Bounding an observable with 2-RDM conditions: 7 electrons in 7 orbitals of the radical [N]=C[SiH3]

The radical CH₄NSi (SMILES [N]=C[SiH3]). Its heavy atoms lie in the xy plane. Bond lengths in Å: N–C 1.21; C–Si 1.95. We keep 7 electrons in 7 atom-centred combinations of ROHF/6-31G* orbitals of the doublet, and freeze the other 24. They are 1 = sp(N→C), 2 = sp(C→N), 3 = sp(C→Si), 4 = sp(Si→C), 5 = pz(N), 6 = pz(C), 7 = p(N).

H = Σ h_pq E_pq + ½ Σ (pq|rs)(E_pq E_rs − δ_qr E_ps), where E_pq = a_p†a_q + b_p†b_q, and a and b annihilate up and down electrons. Our bounds are for this finite model, defined by these rounded integrals, with h_pq = h_qp, (pq|rs) = (qp|rs) = (rs|pq) and all others zero. Repulsion integrals under 5 were replaced by their mean field. All energies are in millihartree.
h11 = −3845, h22 = −3450, h33 = −3185, h44 = −1899, h55 = −3219, h66 = −3068, h77 = −3161, h12 = −814, h13 = 30, h14 = −61, h17 = −42, h23 = −98, h24 = −110, h27 = −54, h34 = −336, h37 = −165, h47 = −17, h56 = −139
(11|11) = 1034, (11|22) = 615, (11|33) = 413, (11|44) = 235, (11|55) = 750, (11|66) = 448, (11|77) = 707, (22|22) = 816, (22|33) = 604, (22|44) = 290, (22|55) = 462, (22|66) = 625, (22|77) = 452, (33|33) = 753, (33|44) = 381, (33|55) = 333, (33|66) = 581, (33|77) = 338, (44|44) = 447, (44|55) = 212, (44|66) = 300, (44|77) = 216, (55|55) = 730, (55|66) = 371, (55|77) = 619, (66|66) = 619, (66|77) = 360, (77|77) = 651
(12|12) = 19, (13|13) = 10, (15|15) = 94, (17|17) = 86, (23|23) = 52, (24|24) = 5, (25|25) = 6, (26|26) = 80, (27|27) = 8, (34|34) = 19, (36|36) = 59, (46|46) = 5, (56|56) = 8, (57|57) = 34
(11|12) = 26, (11|13) = −51, (11|14) = −5, (11|23) = 9, (11|24) = 21, (11|27) = 5, (11|37) = 18, (11|47) = 5, (11|56) = −7, (22|12) = 39, (22|13) = −6, (22|24) = 26, (22|27) = 8, (22|37) = 14, (33|13) = 27, (33|17) = 12, (33|23) = 17, (33|24) = 6, (33|27) = 13, (33|34) = 27, (33|37) = −9, (33|47) = −5, (33|56) = −16, (44|13) = 11, (44|17) = 11, (44|23) = 10, (44|24) = −13, (44|27) = 8, (44|34) = 34, (44|37) = −5, (44|47) = −5, (55|13) = −33, (55|23) = 11, (55|24) = 15, (55|37) = 8, (55|47) = 6, (55|56) = −14, (66|12) = 11, (66|13) = 9, (66|23) = 5, (66|24) = 16, (66|27) = 5, (66|34) = 8, (66|56) = −10, (77|13) = −30, (77|23) = 9, (77|24) = 15, (77|34) = 5, (77|37) = 9, (77|47) = 6, (77|56) = −12
(12|37) = 5, (12|56) = 7, (13|17) = 8, (15|16) = 7, (15|25) = 9, (15|26) = 28, (15|35) = −5, (15|36) = 7, (16|26) = 5, (17|23) = 18, (17|27) = 10, (23|24) = −6, (23|27) = 12, (25|26) = 12, (26|36) = 34, (26|46) = 6, (35|36) = −6, (36|46) = 5

We want two-sided bounds on A = E42², twice the amplitude for moving a pair from sp(C→N) to sp(Si→C), in the lowest doublet. Which conditions matter for it? The variational 2-RDM (two-electron reduced density matrix) lower bound, or bootstrap, is a semidefinite program. Its unknowns are the one- and two-body moments (expectation values), and it minimizes ⟨H⟩ under conditions that the true state meets. The moments that it finds, the minimizer, need not be those of any state. They can be taken real, and averaged over spin rotations and the changes of orbitals' signs that leave H unchanged. For an open shell, averaging over rotations makes the program smaller but the bound weaker. We start with the sum rules ⟨N⟩ = 7, ⟨E_pq N⟩ = 7⟨E_pq⟩ and ⟨S²⟩ = ¾, and with ⟨O†O⟩ ≥ 0 for every O that removes two electrons (the P condition), adds two (Q) or moves one (G). To bound A, we minimize ⟨A⟩ or ⟨−A⟩ instead, with the ceiling ⟨H⟩ ≤ −14961.76, which is just above the energy of the trial state. At each step we try further conditions, going on to larger ones, up to a limit, if none gains much. We shortlist them by their results, and from that list keep the cheapest that narrows the range at least nine tenths as much as the best. Tables also give the gain in the energy bound.

For orbital 1, say, α1 = a1†a1, β1 = b1†b1, α1′ = 1 − α1, n1 = E11, q1 = n1 − 1, S1 is its spin, and s1 projects on single occupation. A configuration lists the number of electrons in each orbital. We compare with a trial state, here the lowest doublet eigenvector, at −14961.765. Its main configurations, with their weights rounded down, are 1111111 17.8%, 1120111 11.5%, 2011111 9.2%, 2020111 6.5%, 0211111 5.6%, 1111201 5.1%. Numbers are computed in floating point unless they are called proved. Proved bounds are rounded outwards. Unproved energies and gains can be off by 1 in their last digit, as we round them so that they add up. Working uses the printed numbers, an expectation value given without working uses the unrounded moments, and a 0 may be a small number rounded.

The trial state has ⟨A⟩ = −0.0027. Adding λA to H, made Hermitian, would change its energy by λ⟨A⟩ − ½χλ² to second order, with χ = 0.0643 per hartree. So actual states with a small extra energy g can shift ⟨A⟩ by about √(2χg). P, Q and G bound the energy by −14976.632, which is g = 14.872 below the ceiling, and that suggests a range of ±0.0437. Diagonalizing H + λA for all λ shows that actual doublet states within that g shift it by −0.0451 and +0.0451 at most.

Step 1. The range is −0.0712 to 0.0637, a width of 0.1349. We always look at the end that is further from the trial state's value. Here that is the lower end, the minimizer of ⟨A⟩. We show a few of the moments, rounded, in units of 10⁻⁴. We mostly pick ones that differ a lot from the trial state's, or that A or a test below depends on.
moment | meaning | trial state | minimizer
s2 | sp(C→N) singly occupied | 5375 | 5290
S1·S7 | spin correlation of sp(N→C) and p(N) | 202 | 543
S2·S5 | spin correlation of sp(C→N) and pz(N) | −200 | −351
S2·S7 | spin correlation of sp(C→N) and p(N) | −212 | −626
E73 | an electron from sp(C→Si) to p(N) | 3096 | 3217
E32² | a pair from sp(C→N) to sp(C→Si) | −53 | −669
E42² | a pair from sp(C→N) to sp(Si→C) | −27 | −712
Against the trial state, the minimizer changes the terms of H that move no electrons by −17.48. Among the others, it saves most on moving an electron from sp(C→Si) to p(N) (−3.53), then a pair from sp(C→N) to sp(C→Si) (−3.20).

To find the numbered tests, we scan thousands of simple inequalities at the minimizer, and pick a few that it breaks, favouring short ones with a large estimated gain.

(1) W = 8 S1·S2 + 3 S2·S7 vanishes unless sp(C→N) has an unpaired electron. If only orbital 1 has one too, W ≥ −6, and if only 7 has, W ≥ −9/4. If both have, W is 11/4 in the quartet and −25/4 or ¾ in the doublets. So W ≥ −(25/4) s2.
⟨(25/4) s2 + 8 S1·S2 + 3 S2·S7⟩ = (25/4)(5290) + 8(−3959) + 3(−626) = −487.5, which is impossible. The trial state gives 954.

Erdahl's T2 condition is ⟨O†O + OO†⟩ ≥ 0 for any sum O of products of a creator followed by two annihilators. The three-body terms cancel.
(2) This tests the spins and occupations of sp(N→C), sp(C→N) and p(N) with the T2 operators u = b2†a1a2, v = b5†a1a5 and w = b7†a1a7, writing (u,v) for ⟨u†v + vu†⟩.
(u,u) = ⟨α1α2β2′ + α1′α2′β2⟩ = ⟨½ s2 + ⅔ S1·S2⟩ = ½(5290) + ⅔(−3959) ≈ 5.7
(v,v) = ⟨α1α5β5′ + α1′α5′β5⟩ = ⟨½ s5 + ⅔ S1·S5⟩ = ½(6488) + ⅔(315) = 3454
(w,w) = ⟨α1α7β7′ + α1′α7′β7⟩ = ⟨½ s7 + ⅔ S1·S7⟩ = ½(9049) + ⅔(543) = 4886.5
(u,v) = ⟨−a2†b5†b2a5⟩ = ⟨⅔ S2·S5⟩ = ⅔(−351) = −234
(u,w) = ⟨−a2†b7†b2a7⟩ = ⟨⅔ S2·S7⟩ = ⅔(−626) ≈ −417
(v,w) = ⟨−a5†b7†b5a7⟩ = ⟨⅔ S5·S7⟩ = ⅔(707) ≈ 471
For O = 18u + v + w, (O,O) = 324(5.7) + 3454 + 4886.5 + 36(−234) + 36(−417) + 2(471) ≈ −12307, which is impossible. The trial state gives 5507.

(3) An odd number of electrons in p(N) leaves a net spin. With Y = q7 and T = 2 S1 + 2 S2 + S7, Y + 2Tz is odd, so its square is at least 1, and averaging over rotations gives 3Y² + 4T² ≥ 3.
⟨Y²⟩ = ⟨1 − s7⟩ = 10000 − 9049 = 951
⟨T²⟩ = ⟨3 s1 + 3 s2 + ¾ s7 + 8 S1·S2 + 4 S1·S7 + 4 S2·S7⟩ = 3(5300) + 3(5290) + ¾(9049) + 8(−3959) + 4(543) + 4(−626) ≈ 6553
⟨3Y² + 4T² − 3⟩ = 3(951) + 4(6553) − 30000 = −935, which is impossible. The trial state gives 834.

T1 is like T2, but for products of three annihilators. Braces limit O to some orbitals. Three sets in braces give the orbitals for each of O's three factors. Doublet or quartet limits O to that spin. We can ask that a few orbitals have a positive reduced density matrix, with only the electron numbers and spins that the other orbitals can complete. Its higher moments are new unknowns, shared with any other condition on those orbitals. The Brillouin conditions are ⟨[H, E_pq]⟩ = 0, which holds in any eigenstate.
A condition's cost is its number of Lagrange multipliers: one for an equation or inequality, and r(r + 1)/2 for each spin block with r rows, which makes 3724 for P, Q and G.
To search for good orbitals for a type of condition, we estimate the gains of many choices for the end that we look at, solve with up to three of the most promising, and list the best for that end. Other candidates may just take the orbitals of a numbered test. In all we solve with 19 conditions, and list 10. From a long list like this one we also drop some at random, but never the best of all for that end.
condition | cost | energy gain | least ⟨A⟩ | greatest ⟨A⟩ | width
(3) alone | 1 | 0.000 | −0.0706 | 0.0634 | 0.1340
(2) alone | 1 | 0.290 | −0.0671 | 0.0614 | 0.1285
Brillouin conditions | 21 | 0.000 | −0.0708 | 0.0633 | 0.1341
density matrix of {1,2,7} | 105 | 0.793 | −0.0668 | 0.0592 | 0.1260
(1) for every choice of orbitals | 210 | 0.000 | −0.0705 | 0.0634 | 0.1339
T2 on {2,5,7}†{1}{2,5,7} | 216 | 0.491 | −0.0665 | 0.0609 | 0.1274
quartet T2 on {1,2,5,6} | 300 | 1.174 | −0.0642 | 0.0585 | 0.1227
T1 on {1,2,3,4,7} | 875 | 2.651 | −0.0567 | 0.0524 | 0.1091
T1 on {1,2,4,5,6} | 875 | 1.525 | −0.0639 | 0.0561 | 0.1200
density matrix of {1,2,4,6} | 943 | 1.234 | −0.0525 | 0.0473 | 0.0998
The Brillouin conditions close 0% of the energy gap, and 1% of the range. We keep the density matrix of {1,2,4,6}.

Step 2. We look at the upper end, the minimizer of ⟨−A⟩. The unit is now 10⁻³.
moment | meaning | trial state | minimizer
S1·S7 | spin correlation of sp(N→C) and p(N) | 20 | 46
S2·S7 | spin correlation of sp(C→N) and p(N) | −21 | −50
S5·S7 | spin correlation of pz(N) and p(N) | 52 | 72
E73 | an electron from sp(C→Si) to p(N) | 310 | 335
E42² | a pair from sp(C→N) to sp(Si→C) | −3 | 47

(4) W = 5 S5·S6 − 3 S5·S7 vanishes unless pz(N) has an unpaired electron. If only orbital 6 has one too, W ≥ −15/4, and if only 7 has, W ≥ −¾. If both have, W is ½ in the quartet and −4 or 3 in the doublets. So W ≥ −4 s5.
⟨4 s5 + 5 S5·S6 − 3 S5·S7⟩ = 4(656) + 5(−485) − 3(72) = −17, which is impossible. The trial state gives 54.

(5) This tests the spins and occupations of pz(N), pz(C) and p(N) with the T1 operators u = a5a6b7, v = b5a6a7 and w = a5b6a7.
(u,u) = ⟨α5α6β7 + α5′α6′β7′⟩ = ⟨¼ + ¼ q5q6 + ¼ q5q7 + ¼ q6q7 + ⅓ S5·S6 − ⅓ S5·S7 − ⅓ S6·S7⟩ = 1
(v,v) = ⟨β5α6α7 + β5′α6′α7′⟩ = ⟨¼ + ¼ q5q6 + ¼ q5q7 + ¼ q6q7 − ⅓ S5·S6 − ⅓ S5·S7 + ⅓ S6·S7⟩ = 279
(w,w) = ⟨α5β6α7 + α5′β6′α7′⟩ = ⟨¼ + ¼ q5q6 + ¼ q5q7 + ¼ q6q7 − ⅓ S5·S6 + ⅓ S5·S7 − ⅓ S6·S7⟩ = 373
(u,v) = ⟨−a5†b7†b5a7⟩ = ⟨⅔ S5·S7⟩ = 48
(u,w) = ⟨−a6†b7†b6a7⟩ = ⟨⅔ S6·S7⟩ = −45
(v,w) = ⟨−a5†b6†b5a6⟩ = ⟨⅔ S5·S6⟩ = −323
For O = 5u − 3v − 2w, (O,O) = 25(1) + 9(279) + 4(373) − 30(48) − 20(−45) + 12(−323) = −388, which is impossible. The trial state gives 59.

A triangle inequality says that the probabilities of an occupation pattern on three spin orbitals and of its opposite have a nonnegative sum. The stability condition is ⟨[O†, [H, O]]⟩ ≥ 0 for every combination O of the E_pq, which keeps N and S and so can't lower the energy.
We solve with 12 conditions, and list 8.
condition | cost | energy gain | least ⟨A⟩ | greatest ⟨A⟩ | width
(4) alone | 1 | 0.120 | −0.0523 | 0.0472 | 0.0995
(5) alone | 1 | 1.220 | −0.0507 | 0.0454 | 0.0961
Brillouin conditions | 21 | 0.024 | −0.0521 | 0.0470 | 0.0991
density matrices of {1,2,7}, {3,4,7}, {3,5,6} and {5,6,7} | 420 | 3.741 | −0.0454 | 0.0404 | 0.0858
all triangle inequalities | 728 | 0.152 | −0.0525 | 0.0473 | 0.0998
T1 on {4,7}{1,4,5,7}{2,3,4,6} | 1143 | 4.581 | −0.0451 | 0.0388 | 0.0839
stability condition | 1225 | 0.000 | −0.0525 | 0.0473 | 0.0998
quartet T2 on {1,2,3,4,7} | 1275 | 1.666 | −0.0484 | 0.0428 | 0.0912
We keep T1 on {4,7}{1,4,5,7}{2,3,4,6}.

Step 3. We look at the lower end, the minimizer of ⟨A⟩. The unit is now 10⁻⁴.
moment | meaning | trial state | minimizer
s1 | sp(N→C) singly occupied | 5376 | 5345
S1·S7 | spin correlation of sp(N→C) and p(N) | 202 | 364
S2·S7 | spin correlation of sp(C→N) and p(N) | −212 | −394
E73 | an electron from sp(C→Si) to p(N) | 3096 | 3210
E42² | a pair from sp(C→N) to sp(Si→C) | −27 | −451

(6) This tests the spins and occupations of sp(N→C), sp(C→N) and p(N) with the T2 operators u = b1†a1a2, v = b5†a2a5 and w = b7†a2a7.
(u,u) = ⟨α1β1′α2 + α1′β1α2′⟩ = ⟨½ s1 + ⅔ S1·S2⟩ = ½(5345) + ⅔(−3987) = 14.5
(v,v) = ⟨α2α5β5′ + α2′α5′β5⟩ = ⟨½ s5 + ⅔ S2·S5⟩ = ½(6524) + ⅔(−216) = 3118
(w,w) = ⟨α2α7β7′ + α2′α7′β7⟩ = ⟨½ s7 + ⅔ S2·S7⟩ = ½(9009) + ⅔(−394) ≈ 4242
(u,v) = ⟨a1†b5†b1a5⟩ = ⟨−⅔ S1·S5⟩ = −⅔(217) ≈ −145
(u,w) = ⟨a1†b7†b1a7⟩ = ⟨−⅔ S1·S7⟩ = −⅔(364) ≈ −243
(v,w) = ⟨−a5†b7†b5a7⟩ = ⟨⅔ S5·S7⟩ = ⅔(584) ≈ 389
For O = 20u + v + w, (O,O) = 400(14.5) + 3118 + 4242 + 40(−145) + 40(−243) + 2(389) = −1582, which is impossible. The trial state gives 6138.

T2′ extends T2 by letting each of its two squares add its own single annihilators, on any of the same orbitals, to O.
We solve with 25 conditions, and list 10.
condition | cost | energy gain | least ⟨A⟩ | greatest ⟨A⟩ | width
(6) alone | 1 | 0.000 | −0.0450 | 0.0388 | 0.0838
Brillouin conditions | 21 | 0.039 | −0.0447 | 0.0386 | 0.0833
T2 on {1,5,7}†{2}{1,5,7} | 216 | 0.029 | −0.0450 | 0.0387 | 0.0837
T2 on {3,4,7} | 423 | 0.201 | −0.0442 | 0.0385 | 0.0827
T1 on {1,2,3,4}{1,3,4,6}{2,3,4,6,7} | 2226 | 1.640 | −0.0410 | 0.0346 | 0.0756
T1 on {1,2,3,4,6,7} | 2695 | 2.034 | −0.0398 | 0.0335 | 0.0733
T2 on {3,4,5,7}†{4,5,6,7}{3,4,5,6,7} | 5476 | 1.899 | −0.0406 | 0.0349 | 0.0755
all of T1 | 6958 | 5.184 | −0.0312 | 0.0251 | 0.0563
T2′ on {3,4,5,6,7} | 10455 | 2.819 | −0.0383 | 0.0332 | 0.0715
T2 on {1,3,4,5,6,7}†{3,4,6,7}{4,5,6,7} | 11421 | 2.497 | −0.0389 | 0.0336 | 0.0725
We keep all of T1.

Step 4. We look at the lower end, the minimizer of ⟨A⟩.
moment | meaning | trial state | minimizer
S1·S7 | spin correlation of sp(N→C) and p(N) | 202 | 315
S2·S7 | spin correlation of sp(C→N) and p(N) | −212 | −338
E73 | an electron from sp(C→Si) to p(N) | 3096 | 3149
E32² | a pair from sp(C→N) to sp(C→Si) | −53 | −305
E42² | a pair from sp(C→N) to sp(Si→C) | −27 | −312

We solve with 10 conditions, and list 5.
condition | cost | energy gain | least ⟨A⟩ | greatest ⟨A⟩ | width
Brillouin conditions | 21 | 0.003 | −0.0311 | 0.0250 | 0.0561
doublet T2 on {1,2}†{1,4,7}{2,4,7} | 406 | 0.001 | −0.0308 | 0.0249 | 0.0557
density matrix of {1,2,5,7} | 943 | 0.512 | −0.0279 | 0.0215 | 0.0494
T2′ on {1,2,5,7} | 2928 | 0.147 | −0.0305 | 0.0238 | 0.0543
T2 on {1,2,5,6,7}†{1,2,5,7}{1,2,6,7} | 7945 | 0.024 | −0.0303 | 0.0244 | 0.0547
We keep the density matrix of {1,2,5,7}.

In one more step we solve with 11 conditions, but the one that we would keep narrows the range by only 2%. We stop without it.

For comparison, we add whole conditions to P, Q and G in place of ours.
condition | cost | energy gap | width | width with the Brillouin conditions too
all of T1 | 6958 | 3.965 | 0.0657 | 0.0655
all of T2′ | 74781 | 0.634 | 0.0186 | 0.0185

For the member of the multiplet with Sz = S, which S₊ annihilates, instead of the average over rotations, P, Q and G alone would cost 10675 and leave an energy gap of 6.957.

For the conditions that we kept, the Lagrange multipliers write A and −A as constants plus terms with nonnegative expectation values (sum-of-squares certificates, too long to print). Rounding them and the trial state, checking in exact arithmetic and rounding the result outwards proves −0.0279 ≤ ⟨A⟩ ≤ 0.0215.